Raising a lower bound with many small moment matrices: the π and unpaired electrons of the radical CC=[N] with its C2–N bond stretched to 1.95 Å

The radical C₂H₄N (SMILES CC=[N], with its heavy atoms numbered from the left), with its C2–N bond stretched from 1.22 to 1.95 Å. Its heavy atoms lie in the xy plane. We keep 3 electrons in 3 localized ROHF/cc-pVDZ orbitals of the doublet, and freeze the other 20. Filled in the mean field: 1 = pz(N). Half filled: 2 = p(N). Empty: 3 = pz(C2).

Let a_p and b_p remove an up and a down electron from orbital p, and E_pq = a_p†a_q + b_p†b_q. Then H = Σ h_pq E_pq + ½ Σ (pq|rs) (E_pq E_rs − δ_qr E_ps) is defined by these rounded integrals, with h_pq = h_qp and (pq|rs) = (qp|rs) = (rs|pq). Any others are set to zero. That can drop small repulsion integrals. With that and the rounding, this H is only a model of the active space. Energies are in millihartree.
h11 = −1457, h22 = −1541, h33 = −753, h13 = 216
(11|11) = 573, (11|22) = 562, (11|33) = 320, (22|22) = 684, (22|33) = 293, (33|33) = 552
(12|12) = 30, (13|13) = 68, (23|23) = 4
(11|13) = −107, (22|13) = −114, (33|13) = 68
(12|23) = −11

E₀ is the lowest energy of this finite-basis H for N↑ = 2 up and N↓ = 1 down electrons. Write u_p = a_p†a_p and d_p = b_p†b_p for the occupations. ⟨H⟩ is linear in the moments, the expectation values of normal-ordered products, which make up the reduced density matrices (RDMs). As H is real, we can take the state to be real, so that a product and its adjoint have the same moment. Minimizing ⟨H⟩ over all values of the moments that meet a chosen set of necessary conditions is a semidefinite program, and gives a lower bound (the variational 2-RDM method, or bootstrap).

The N-representability conditions that we impose are:
- Sum rules: ⟨(N↑ − 2)X⟩ = ⟨(N↓ − 1)X⟩ = 0, where X is 1, a_p†a_q or b_p†b_q.
- Box bounds: a product of occupations has a moment between 0 and 1, and any other moment is within ±0.5.
- ⟨A†A⟩ ≥ 0 for each single operator A that is a product of one or two creators or annihilators.
- The square O†O has ⟨O†O⟩ ≥ 0 for every real combination O of the operators in a chosen basis, so that their moment matrix ⟨A†B⟩ is positive semidefinite. It has a block for each way of changing N↑ and N↓: a†a (with b†b and 1), a†b, b†a, aa, ba, bb, a†a†, a†b†, b†b†, a, b, a† and b†. Complete blocks give the P (pair), Q (hole pair) and G (particle–hole) conditions.

This H is small enough to diagonalize, so we do that first. To make a trial state, we take the main kets of the exact lowest state, and optimize and round their amplitudes. This trial state, which we don't normalize, gives an upper bound. In its kets, pq creates the singlet pair a_p†b_q† + a_q†b_p†, pp creates a_p†b_p†, and a lone p creates a_p†.
ψ = 200|11 2⟩ − 22|33 2⟩ − 17|23 1⟩ + 6|13 2⟩
Its energy is U ≈ −2796.622, and its correlation energy, counted from its first ket, is 8.6. The orbitals hold 1.96, 1.00 and 0.04 electrons. By the gap we mean U minus the lower bound, and by a gain or loss a rise or fall of the lower bound. We also solve with complete blocks beforehand, and use that bound and E₀ to judge our progress and decide when to stop.

We start with an empty basis. The bound is then −3407.

Small matrices are cheaper than large ones, so instead of enlarging that basis we now choose small sets of operators of one type, and require each set's own moment matrix to be positive semidefinite. Sets may overlap. A step can start a new set, extend one, or merge two, and its cost is the number of new entries below the diagonal. At each step we look for moves that would rule out the current minimizer, and shortlist them by cheap estimates that use ψ. We try each candidate by solving again, and keep the one that gains most for its cost. Those that we show or work through are picked afterwards: the best of each sort of move, and a random sample of the others. Choices are made before rounding, and ties or very near ties are broken arbitrarily. Gains, losses and computed bounds follow from the rounded gaps, so a very small gain or loss shows as zero. Moments, matrix entries, weights and other diagnostics are each rounded from unrounded values, so they can disagree in the last digits, or show as zero when small. Numbers are computed in floating point unless they are called proved. Proved bounds are rounded outwards, and the windows between them come from the printed numbers, as do percentages. By the minimizer we mean the optimal moments, taken near their analytic centre if they aren't unique.

Steps 1 to 8, showing only what we keep:
step | gap | choice | cost | gain
1 | 610 | start {a1†a3, d3} | 1 | 181
2 | 429 | start {b1a3, b3a3} | 1 | 160
3 | 268.7 | start {a1†b3, a3†b1} | 1 | 54.3
4 | 214.4 | add b3a1 to {b1a3, b3a3} | 2 | 89.8
5 | 124.6 | start {a2†a1, b1†b2} | 1 | 30.0
6 | 94.6 | start {a1†b1, a2†b2} | 1 | 30.0
7 | 64.6 | start {a1†b2, a2†b3} | 1 | 11.0
8 | 53.6 | start {a2†b1, a3†b2} | 1 | 11.0

The dual solution is a certificate: it writes ⟨H⟩ as the bound plus nonnegative terms, such as weighted squares. A term's slack is its value in ψ, so the slacks add up to the gap and show where the bound, or ψ, falls short. In a tight certificate, an operator's square can therefore have a large weight only if the operator nearly annihilates ψ. A certificate's split into squares isn't unique, so squares that we quote in different places can come from different splits.

Step 9. The gap is 42.6. We try 22 candidates, and show 7.
Terms with most slack, taking at most one from each block: 22(0.5 − ⟨a1†b2†b3a2⟩) has 11; 22(0.5 − ⟨a2†b1†b2a3⟩) has 9.
The minimizer has ⟨u2b1†b3⟩ = 0.5 (0.11 in ψ; coefficient −228 in ⟨H⟩, counting every term with this moment), ⟨u2⟩ = 1.00, ⟨d1⟩ = 0.98, ⟨d3⟩ = 0.02, ⟨u2d1⟩ = 0.98, ⟨u2d3⟩ = 0.02 and ⟨b1†b3⟩ = 0.00. For O = a2†b1† − a2†b3†,
⟨O†O⟩ = [1 − ⟨u2⟩ − ⟨d1⟩ + ⟨u2d1⟩] + [1 − ⟨u2⟩ − ⟨d3⟩ + ⟨u2d3⟩] − 2[⟨u2b1†b3⟩ − ⟨b1†b3⟩] = 0.00 + 0.00 − 1.00 = −1.00, against 0.01 in ψ.
candidate | a violated O | ⟨O†O⟩ | in ψ | cost | gain
merge {a1†b3, a3†b1} and {a1†b1, a2†b2} | a1†b3 − 0.7 a1†b1 + 0.7 a2†b2 | −1.4 | <0.01 | 4 | 28.1
add b2†b3 to {a2†a1, b1†b2} | a2†a1 − b2†b3 | −1.0 | 0.01 | 2 | 11.0
add a2†b2 to {a1†b3, a3†b1} | a1†b3 + a2†b2 | −1.0 | <0.01 | 2 | 19.9
add a3†b1 to {a1†b1, a2†b2} | a2†b2 + 0.4 a3†b1 | −0.24 | 0.10 | 2 | 15.4
start {a1†b3, a2†b2} | a1†b3 + a2†b2 | −1.0 | <0.01 | 1 | 10.9
start {b1†a3, b2†a2} | b1†a3 + 0.4 b2†a2 | −0.23 | 0.11 | 1 | 8.2
start {a2†b1†, a2†b3†} | a2†b1† − a2†b3† | −1.0 | 0.01 | 1 | 2.1
We start {a1†b3, a2†b2}.

Step 10. The gap is 31.7. We try 21 candidates, and show 8.
Terms with most slack: 22(0.5 − ⟨a2†b1†b2a3⟩) has 9; 12(0.5 + ⟨d1a1†a3⟩) has 6; 12(0.5 − ⟨u2b1†b3⟩) has 5.
candidate | a violated O | ⟨O†O⟩ | in ψ | cost | gain
merge {a1†b3, a3†b1} and {a1†b3, a2†b2} | a2†b2 + 0.4 a3†b1 | −0.24 | 0.10 | 1 | 9.0
add a3†b1 to {a1†b1, a2†b2} | a2†b2 + 0.4 a3†b1 | −0.24 | 0.10 | 2 | 15.3
start {a3†a2, b1†b2} | b1†b2 − 0.4 a3†a2 | −0.24 | 0.10 | 1 | 5.3
start {a1†b2, a3†b2} | a1†b2 + a3†b2 | −1.0 | 0 | 1 | 1.1
start {a2†b2, a3†b1} | a2†b2 + 0.4 a3†b1 | −0.24 | 0.10 | 1 | 9.0
start {b1†a3, b2†a2} | b1†a3 + 0.4 b2†a2 | −0.23 | 0.11 | 1 | 8.0
start {b1a2, b2a3} | b2a3 − 0.4 b1a2 | −0.24 | 0.10 | 1 | 8.9
start {a2†b1†, a3†b2†} | a2†b1† − 0.4 a3†b2† | −0.24 | 0.10 | 1 | 8.9
We merge {a1†b3, a3†b1} and {a1†b3, a2†b2}.

Step 11. The gap is 22.74. We try 21 candidates, and show 6.
candidate | a violated O | ⟨O†O⟩ | in ψ | cost | gain
merge {a1†b1, a2†b2} and {a1†b3, a2†b2, a3†b1} | a1†b1 − 0.8 a1†b3 − 0.3 a3†b1 | −0.94 | 0.17 | 2 | 8.25
add a2†b3 to {a2†b1, a3†b2} | a2†b1 + a2†b3 | −1.0 | 0 | 2 | 6.11
start {a1†b1, a3†b1} | a1†b1 − 0.4 a3†b1 | −0.24 | 0.18 | 1 | 4.79
start {a2†b1, a2†b3} | a2†b1 + a2†b3 | −1.0 | 0 | 1 | 2.11
start {a2†b2, a3†b3} | a2†b2 − a3†b3 | −1.0 | 0.04 | 1 | 3.91
start {a1†b1†, a1†b3†} | a1†b1† + a1†b3† | −1.0 | 0.02 | 1 | 1.94
We start {a1†b1, a3†b1}.

Step 12. The gap is 17.95. We try 19 candidates, and show 5.
Terms with most slack: 12(0.5 − ⟨u2b1†b3⟩) has 4.7; 8.0(0.5 + ⟨a2†b3†b2a3⟩) has 4.1; 8.0(0.5 + ⟨a2†b2†b3a3⟩) has 4.0.
The minimizer has ⟨u2b1†b3⟩ = 0.5 (0.11 in ψ; coefficient −228 in ⟨H⟩), ⟨u2d1⟩ = 0.96 and ⟨u2d3⟩ = 0.02. For O = b3a2 − 0.4 b1a2,
⟨O†O⟩ = ⟨u2d3⟩ + 0.16⟨u2d1⟩ − 0.8⟨u2b1†b3⟩ = 0.02 + 0.15 − 0.40 = −0.23, against 0.093 in ψ.
candidate | a violated O | ⟨O†O⟩ | in ψ | cost | gain
add a2†b3 to {a2†b1, a3†b2} | a2†b1 + a2†b3 | −1.0 | 0 | 2 | 6.16
start {u2, b1†b3} | b1†b3 − 0.4 u2 | −0.23 | 0.10 | 1 | 4.31
start {a2†b2, a3†b3} | a2†b2 − a3†b3 | −1.0 | 0.04 | 1 | 3.91
start {b1a2, b3a2} | b3a2 − 0.4 b1a2 | −0.23 | 0.093 | 1 | 4.33
start {b1a2, b3a2, b2a3} | b3a2 + 0.9 b2a3 − 0.4 b1a2 | −1.2 | 0.06 | 3 | 8.53
We start {b1a2, b3a2}.

Step 13. The gap is 13.62. We try 19 candidates, and show 7.
Slack in each block or other part of the certificate, leaving out any that rounds to zero: box bounds 10.3, a†a 0.4, a†b 1.8, ba 1.1.
candidate | a violated O | ⟨O†O⟩ | in ψ | cost | gain
add a3†b2 to {a1†b2, a2†b3} | a1†b2 + a3†b2 | −1.0 | 0 | 2 | 5.00
start {a2†a3, b2†b3} | a2†a3 + b2†b3 | −1.0 | 0.05 | 1 | 3.80
start {a3†a2, b2†b3} | b2†b3 + 0.4 a3†a2 | −0.23 | 0.18 | 1 | 2.74
start {a2†b3, a3†b2} | a2†b3 − a3†b2 | −1.0 | 0 | 1 | 4.00
start {b2†a2, b3†a3} | b3†a3 − 0.4 b2†a2 | −0.20 | 0.17 | 1 | 2.27
start {a1†b1†, a1†b3†} | a1†b1† + a1†b3† | −0.61 | 0.019 | 1 | 1.21
start {a2†b2†, a3†b3†} | a2†b2† + 0.4 a3†b3† | −0.25 | 0.15 | 1 | 3.86
We start {a2†b3, a3†b2}.

Step 14. The gap is 9.62. We try 18 candidates, and show 7.
Slack by part: box bounds 6.3, a†a 0.4, a†b 1.8, ba 1.1.
Terms with most slack: 8.0(0.5 + ⟨a2†b3†b2a3⟩) has 4.1; 2.0(0.5 + ⟨u1b1†b3⟩) has 1.2.
The minimizer has ⟨a2†b3†b2a3⟩ = −0.5 (0.01 in ψ; coefficient 8 in ⟨H⟩), ⟨u2d3⟩ = 0.02 and ⟨u3d2⟩ = 0.03. For O = b3a2 + b2a3,
⟨O†O⟩ = ⟨u2d3⟩ + ⟨u3d2⟩ + 2⟨a2†b3†b2a3⟩ = 0.02 + 0.03 − 1.00 = −0.95, against 0.05 in ψ.
candidate | a violated O | ⟨O†O⟩ | in ψ | cost | gain
merge {a2†b1, a3†b2} and {a2†b3, a3†b2} | a2†b1 + a2†b3 | −0.66 | 0 | 1 | 1.33
add b2a3 to {b1a2, b3a2} | b3a2 + b2a3 | −1.0 | 0.05 | 2 | 4.20
start {a3†a2, b3†b2} | b3†b2 + 0.4 a3†a2 | −0.22 | 0.17 | 1 | 2.48
start {a2†b2, a3†b3} | a2†b2 − a3†b3 | −1.0 | 0.04 | 1 | 3.88
start {b3a2, b2a3} | b3a2 + b2a3 | −1.0 | 0.05 | 1 | 3.80
start {a1†b1†, a3†b1†} | a1†b1† + a3†b1† | −1.0 | 0.05 | 1 | 0.96
start {a2†b1†, a2†b3†} | a2†b1† − a2†b3† | −0.61 | 0.014 | 1 | 1.22
We start {a2†b2, a3†b3}.

Step 15. The gap is 5.74. We try 18 candidates, and show 7.
The minimizer has ⟨a1†a3⟩ = 0.37 (0.02 in ψ; coefficient 432 in ⟨H⟩), ⟨d1a1†a3⟩ = −0.12 (0.03 in ψ; coefficient −214 in ⟨H⟩), ⟨u1⟩ = 0.97, ⟨u3⟩ = 0.06, ⟨u1d1⟩ = 0.93 and ⟨u3d1⟩ = 0.01. For O = b1†a1 − b1†a3,
⟨O†O⟩ = [⟨u1⟩ − ⟨u1d1⟩] + [⟨u3⟩ − ⟨u3d1⟩] − 2[⟨a1†a3⟩ − ⟨d1a1†a3⟩] = 0.04 + 0.05 − 0.98 = −0.89, against 0.063 in ψ.
candidate | a violated O | ⟨O†O⟩ | in ψ | cost | gain
merge {a1†b1, a2†b2} and {a1†b3, a2†b2, a3†b1} | a1†b1 − a1†b3 + 0.004 a3†b1 | −0.61 | 0.018 | 2 | 2.77
add a1†b2 to {a2†b1, a3†b2} | a1†b2 + a3†b2 | −1.0 | 0 | 2 | 2.01
start {a1†b1, a1†b3} | a1†b1 − a1†b3 | −0.61 | 0.019 | 1 | 1.21
start {a2†b1, a2†b3} | a2†b1 + a2†b3 | −0.67 | 0 | 1 | 1.33
start {b1†a1, b1†a3} | b1†a1 − b1†a3 | −0.89 | 0.063 | 1 | 0.90
start {b2a1, b2a3} | b2a1 − b2a3 | −0.95 | 0.014 | 1 | 0.95
start {a2†b1†, a2†b3†} | a2†b1† − a2†b3† | −0.61 | 0.014 | 1 | 1.22
We merge {a1†b1, a2†b2} and {a1†b3, a2†b2, a3†b1}.

Step 16. The gap is 2.969. We try 18 candidates, and show 6.
Terms with most slack: 2.0(0.5 − ⟨d2a1†a3⟩) has 1.0; the square of a2†b2 − 0.93 a1†b3 − 0.61 a1†b1 + 0.27 a3†b1 with weight 54 has 0.5; the square of b3a2 − 0.16 b1a2 with weight 32 has 0.5.
The minimizer has ⟨d2a1†a3⟩ = 0.5 (0.00 in ψ; coefficient −228 in ⟨H⟩), ⟨d2⟩ = 0.01, ⟨u1d2⟩ = 0.01 and ⟨u3d2⟩ = 0.01. For O = a1†b2 + a3†b2,
⟨O†O⟩ = [⟨d2⟩ − ⟨u1d2⟩] + [⟨d2⟩ − ⟨u3d2⟩] − 2⟨d2a1†a3⟩ = 0.00 + 0.00 − 1.00 = −1.00, against 0 in ψ.
candidate | a violated O | ⟨O†O⟩ | in ψ | cost | gain
merge {a1†b2, a2†b3} and {a2†b3, a3†b2} | a1†b2 + a3†b2 | −1.0 | 0 | 1 | 1.000
add a1†b2 to {a2†b1, a3†b2} | a1†b2 + a3†b2 | −1.0 | 0 | 2 | 1.417
add a1†b2 to {a2†b3, a3†b2} | a1†b2 + a3†b2 | −1.0 | 0 | 2 | 1.000
start {a1†b2, a3†b2} | a1†b2 + a3†b2 | −1.0 | 0 | 1 | 1.000
start {b2a1, b2a3} | b2a1 − b2a3 | −1.0 | 0.01 | 1 | 0.976
start {a1†b1†, a3†b1†} | a1†b1† + a3†b1† | −1.0 | 0.05 | 1 | 0.951
We merge {a1†b2, a2†b3} and {a2†b3, a3†b2}.

Step 17. The gap is 1.969. We try 20 candidates, and show 5.
Terms with most slack: the square of a2†b2 − 0.93 a1†b3 − 0.61 a1†b1 + 0.27 a3†b1 with weight 54 has 0.5; the square of b3a2 − 0.16 b1a2 with weight 32 has 0.5; the square of a2†a1 + b1†b2 with weight 30 has 0.42.
The minimizer has ⟨u2b1†b3⟩ = 0.152 (0.11 in ψ; coefficient −228 in ⟨H⟩), ⟨d1⟩ = 0.964, ⟨d3⟩ = 0.024, ⟨u2d1⟩ = 0.964, ⟨u2d3⟩ = 0.024 and ⟨b1†b3⟩ = 0.134. For O = a2†b1 + a2†b3,
⟨O†O⟩ = [⟨d1⟩ − ⟨u2d1⟩] + [⟨d3⟩ − ⟨u2d3⟩] + 2[⟨b1†b3⟩ − ⟨u2b1†b3⟩] = 0.000 + 0.000 − 0.036 = −0.036, against 0 in ψ.
candidate | a violated O | ⟨O†O⟩ | in ψ | cost | gain
merge {a2†b1, a3†b2} and {a1†b2, a2†b3, a3†b2} | a2†b1 + 0.8 a2†b3 − 0.5 a1†b2 | −0.040 | 0 | 2 | 1.335
merge {a2†b2, a3†b3} and {a1†b1, a1†b3, a2†b2, a3†b1} | a3†b3 + 0.7 a1†b1 + 0.2 a1†b3 − 0.2 a3†b1 | −0.039 | 0.0068 | 3 | 1.290
add a3†b3 to {a1†b1, a3†b1} | a3†b3 + 0.8 a1†b1 − 0.2 a3†b1 | −0.041 | 0.011 | 2 | 1.035
add b1a1 to {b3a1, b1a3, b3a3} | b3a1 − 0.8 b1a3 − 0.2 b1a1 | −0.034 | 0.011 | 3 | 1.035
start {a2†b1, a2†b3} | a2†b1 + a2†b3 | −0.036 | 0 | 1 | 0.541
We merge {a2†b1, a3†b2} and {a1†b2, a2†b3, a3†b2}.

Step 18. The gap is 0.634. We try 18 candidates, and show 7.
candidate | a violated O | ⟨O†O⟩ | in ψ | cost | gain
merge {a2†b2, a3†b3} and {a1†b1, a1†b3, a2†b2, a3†b1} | a3†b3 − 0.7 a2†b2 + 0.2 a1†b3 − 0.2 a3†b1 − 0.1 a1†b1 | −0.048 | <0.0001 | 3 | 0.626
add a3†b3 to {a1†b1, a3†b1} | a3†b3 − 0.2 a3†b1 | −0.013 | 0.0070 | 2 | 0.469
add a3†b1 to {a2†b2, a3†b3} | a3†b3 − 0.8 a2†b2 − 0.2 a3†b1 | −0.052 | 0.0003 | 2 | 0.626
add b1a1 to {b3a1, b1a3, b3a3} | b3a1 − 0.2 b1a1 | −0.013 | 0.0070 | 3 | 0.469
start {a3†b1, a3†b3} | a3†b3 − 0.2 a3†b1 | −0.013 | 0.0070 | 1 | 0.469
start {b1†a1, b3†a1} | b1†a1 + 0.16 b3†a1 | −0.0057 | 0.0091 | 1 | 0.093
start {b1a1, b3a1} | b3a1 − 0.2 b1a1 | −0.013 | 0.0070 | 1 | 0.469
We start {a3†b1, a3†b3}.

We stop here, because the gap meets our target of 0.260. We did try 11 more candidates, which would have gained up to 0.157, but we leave them out. We end with 9 sets and 21 entries, for which the bound is −2796.787 and the gap is 0.165:
set | loss if removed
a1†a3, d3 | 0.000
a2†a1, b1†b2 | 0.000
a1†b1, a3†b1 | 0.000
a2†b2, a3†b3 | 3.91
a1†b1, a1†b3, a2†b2, a3†b1 | 111.7
a1†b2, a2†b1, a2†b3, a3†b2 | 28.38
a3†b1, a3†b3 | 0.469
b3a1, b1a3, b3a3 | 89.9
b1a2, b3a2 | 0.000
Merging all the sets of each type would take 52 entries and leave a gap of 0.008.

Completing every block, which gives all of P, Q and G, would leave a gap of 0.008. Adding the T1 and T2 conditions as well, ⟨O†O + OO†⟩ ≥ 0 for every cubic O, would leave 0.008.

For a proof in whole numbers, we take the conditions that we chose, and leave out operators or split blocks wherever that loses little. We then search for whole numbers near their sum-of-squares certificate for 40⟨H⟩, by lattice reduction and simulated annealing. Each Gram matrix Z below is given by its lower triangle. It is positive semidefinite, since in Gaussian elimination every pivot is positive, and so Σ Z_AB ⟨A†B⟩ ≥ 0.

a2†b2: 204
a3†b3: −160 133
Pivots: 204, 7.5

a1†b3: 26189
a2†b2: 440 5908
a1†b1: 2640 −1200 4670
a3†b1: −2720 440 −240 327
Pivots: 26189, 5901, 4141, 0.01

a2†b3: 23252
a1†b2: 440 8408
a2†b1: 2920 −1200 6990
a3†b2: −160 40 440 728
Pivots: 23252, 8400, 6436, 693

a3†b3: 1602
a3†b1: −200 25
Pivots: 1602, 0.03

b3a3: 9163
b3a1: 7240 5897
b1a3: 4160 2720 3932
Pivots: 9163, 176, 221

Sum rules: (N↑ − 2)(−29940 + 9900 u1 − 8240 a1†a3 + 11380 u2 + 180 u3 + 9150 d1 − 3280 b1†b3 + 12448 d2 + 14652 d3) + (N↓ − 1)(−51992 + 18440 u1 − 9040 a1†a3 + 20320 u2 − 42295 d1 − 8240 b1†b3 − 40800 d2 − 51905 d3)
Subtract the averages of all these from 40⟨H⟩. For example, these coefficients of 40⟨H⟩ split as follows:
⟨a1†a3⟩: 17280 = 17280 (sum rules)
⟨b1†b3⟩: 17280 = 10720 (a†b) + 6560 (sum rules)
⟨u1b1†b3⟩: −8560 = −5280 (a†b) − 3280 (sum rules)
⟨u2a1†a3⟩: −8240 = −8240 (sum rules)
⟨d1a1†a3⟩: −8560 = 480 (a†b) − 9040 (sum rules)
⟨a1†b3†b1a3⟩: 5440 = 5440 (ba)
⟨a1†b1†b3a3⟩: 5440 = 5440 (a†b)
⟨d3a1†a3⟩: 5440 = 14480 (ba) − 9040 (sum rules)
⟨u2b1†b3⟩: −9120 = −5840 (a†b) − 3280 (sum rules)
⟨a2†b1†b2a3⟩: −880 = −880 (a†b)
The remainder is −111872 + 704⟨u2d2⟩ + 70⟨u3d1⟩ + 104375⟨d1d2⟩ + 104280⟨d1d3⟩ + 104265⟨d2d3⟩, which by the box bounds is at least −111872.
So E₀ ≥ −111872/40. The computed bound was −2796.787, so this shorter proof gives up 0.013.

With the trial state, we have proved −2796.800 ≤ E₀ ≤ −2796.622, a window of 0.178, or 2.1% of ψ's correlation energy. Our earlier diagonalization gave E₀ ≈ −2796.630, so the lower bound is off by 0.170 and the upper by 0.008.